Temple and Lehmann bounds for the Morse potential in the s wave

In the continuum in three dimensions, H = −∇² + V(r) (ħ = 1, mass ½), with V(r) = 20(2e^(−2r) − 2e^(−r)). Bound the lowest level E with ℓ = 0, using N-term polynomials in r times r e^(−1.25r) or in r² times r e^(−0.6r²) as reduced radial functions. Errors are relative to the binding energy.

Bounds are rounded outwards (lower ones down, upper ones up), and Temple's parameter ρ is rounded down. Errors and the gap come from the printed numbers.

Temple's bound, E ≥ ⟨H⟩ − σ²/(ρ − ⟨H⟩) with σ² = ⟨H²⟩ − ⟨H⟩², follows from (H − E)(H − ρ) ≥ 0. It needs a ρ above ⟨H⟩ and no higher than the rest of this sector's spectrum. Interval arithmetic shows V ≥ −0.035 − 12.27726821 sech²(0.53r). That Pöschl–Teller potential, a constant plus α²s(s − 1)/sinh²(αr) − α²b(b + 1) sech²(αr) with α = 0.53, s = 1 and b = 6.13, adds −α²(b − s − 2n)² to that constant for n nodes. It therefore has its second level at −0.035 − (0.53·3.13)² ≈ −2.787, so take ρ = −2.8. For reference, node counting gives −6.74831 < E < −6.74830. The tables give the N-term Ritz upper bound, that state's variance and Temple bound, and Lehmann's lower bound. Brackets give errors from the middle of the node count's interval.

For u = r e^(−1.25r), Hu/u = 2.5/r − 1.5625 − 40e^(−r) + 40e^(−2r). ⟨1/r⟩ = 5/4 = 1.25, ⟨e^(−r)⟩ = 125/343 ≈ 0.3644315 and ⟨e^(−2r)⟩ = 125/729 ≈ 0.1714678, so ⟨H⟩ ≈ −6.15605. The square is 6.25/r² − 7.8125/r + 2.44140625 − 200e^(−r)/r + 125e^(−r) + 200e^(−2r)/r + 1475e^(−2r) − 3200e^(−3r) + 1600e^(−4r), so ⟨H²⟩ ≈ 19.5313 − 9.7656 + 2.4414 − 127.5510 + 45.5539 + 77.1605 + 252.9150 − 300.5259 + 91.0332 ≈ 50.793 and σ² ≈ 12.896. Temple subtracts 12.896/3.3560 ≈ 3.843.
With u normalized and ru added, the matrices of 1, H and H² are S ≈ [[1, 1.2], [1.2, 1.92]], H ≈ [[−6.15605, −7.29732], [−7.29732, −9.21534]] and G ≈ [[50.7927, 43.1326], [43.1326, 57.477]]. From the unrounded entries, Ritz's equation is λ² + 7.33623λ + 7.24838 ≈ 0. Lehmann's bound, the best Temple bound in the span, is the root below ρ of det(G − ρH − λ(H − ρS)), here λ² − 21.5386λ − 209.192 ≈ 0.
N | Ritz | its σ² | its Temple bound | Lehmann
1 | −6.156 (8.8%) | 12.9 | −10.00 (48%) | −10.00 (48%)
2 | −6.159 (8.7%) | 14.2 | −10.39 (54%) | −7.27 (7.7%)
3 | −6.516 (3.4%) | 2.51 | −7.20 (6.7%) | −6.94 (2.8%)
4 | −6.697 (0.76%) | 2.26 | −7.28 (7.9%) | −6.94 (2.8%)
6 | −6.718 (0.45%) | 2.94 | −7.47 (11%) | −6.811 (0.93%)
8 | −6.7433 (0.074%) | 0.115 | −6.773 (0.37%) | −6.760 (0.17%)
At N = 8 (70 ms), the Ritz state's innermost 1% of probability carries 38% of σ², and its outermost 1% carries 23%. The node count's ρ = −2.36 would take Lehmann's bound to −6.7518 (0.052%).

For u = r e^(−0.6r²), Hu/u = 3.6 − 1.44r² − 40e^(−r) + 40e^(−2r). ⟨r²⟩ = 5/4 = 1.25, ⟨e^(−r)⟩ ≈ 0.38982985 and ⟨e^(−2r)⟩ ≈ 0.17690839, so ⟨H⟩ ≈ −6.716858. The square is 12.96 − 10.368r² + 2.0736r⁴ − 288e^(−r) + 115.2r²e^(−r) + 1888e^(−2r) − 115.2r²e^(−2r) − 3200e^(−3r) + 1600e^(−4r), so ⟨H²⟩ ≈ 12.960000 − 12.960000 + 5.400000 − 112.270996 + 40.038045 + 334.003043 − 13.159660 − 289.783312 + 81.571590 ≈ 45.79871 and σ² ≈ 0.68253. Temple subtracts 0.68253/3.9169 ≈ 0.1743.
Adding r²u gives S ≈ [[1, 1.25], [1.25, 2.60417]], H ≈ [[−6.71686, −8.58277], [−8.58277, −13.0574]] and G ≈ [[45.7987, 58.2752], [58.2752, 79.9532]]. From the unrounded entries, Ritz's equation is λ² + 8.72856λ + 13.4788 ≈ 0. Lehmann's is λ² + 6.92536λ + 0.424337 ≈ 0.
N | Ritz | its σ² | its Temple bound | Lehmann
1 | −6.716 (0.48%) | 0.683 | −6.90 (2.2%) | −6.90 (2.2%)
2 | −6.723 (0.37%) | 0.605 | −6.88 (2.0%) | −6.87 (1.8%)
3 | −6.724 (0.36%) | 0.583 | −6.88 (2.0%) | −6.87 (1.8%)
4 | −6.735 (0.20%) | 0.402 | −6.838 (1.3%) | −6.816 (1.0%)
6 | −6.7433 (0.074%) | 0.205 | −6.796 (0.71%) | −6.788 (0.59%)
8 | −6.7462 (0.031%) | 0.109 | −6.774 (0.38%) | −6.771 (0.34%)
At N = 8 (1.5 s), the Ritz state's innermost 1% of probability carries 52% of σ², and its outermost 1% carries 6%.

With ρ = −2.8, the tables give at best −6.760 ≤ E ≤ −6.7462, a gap of 0.20%.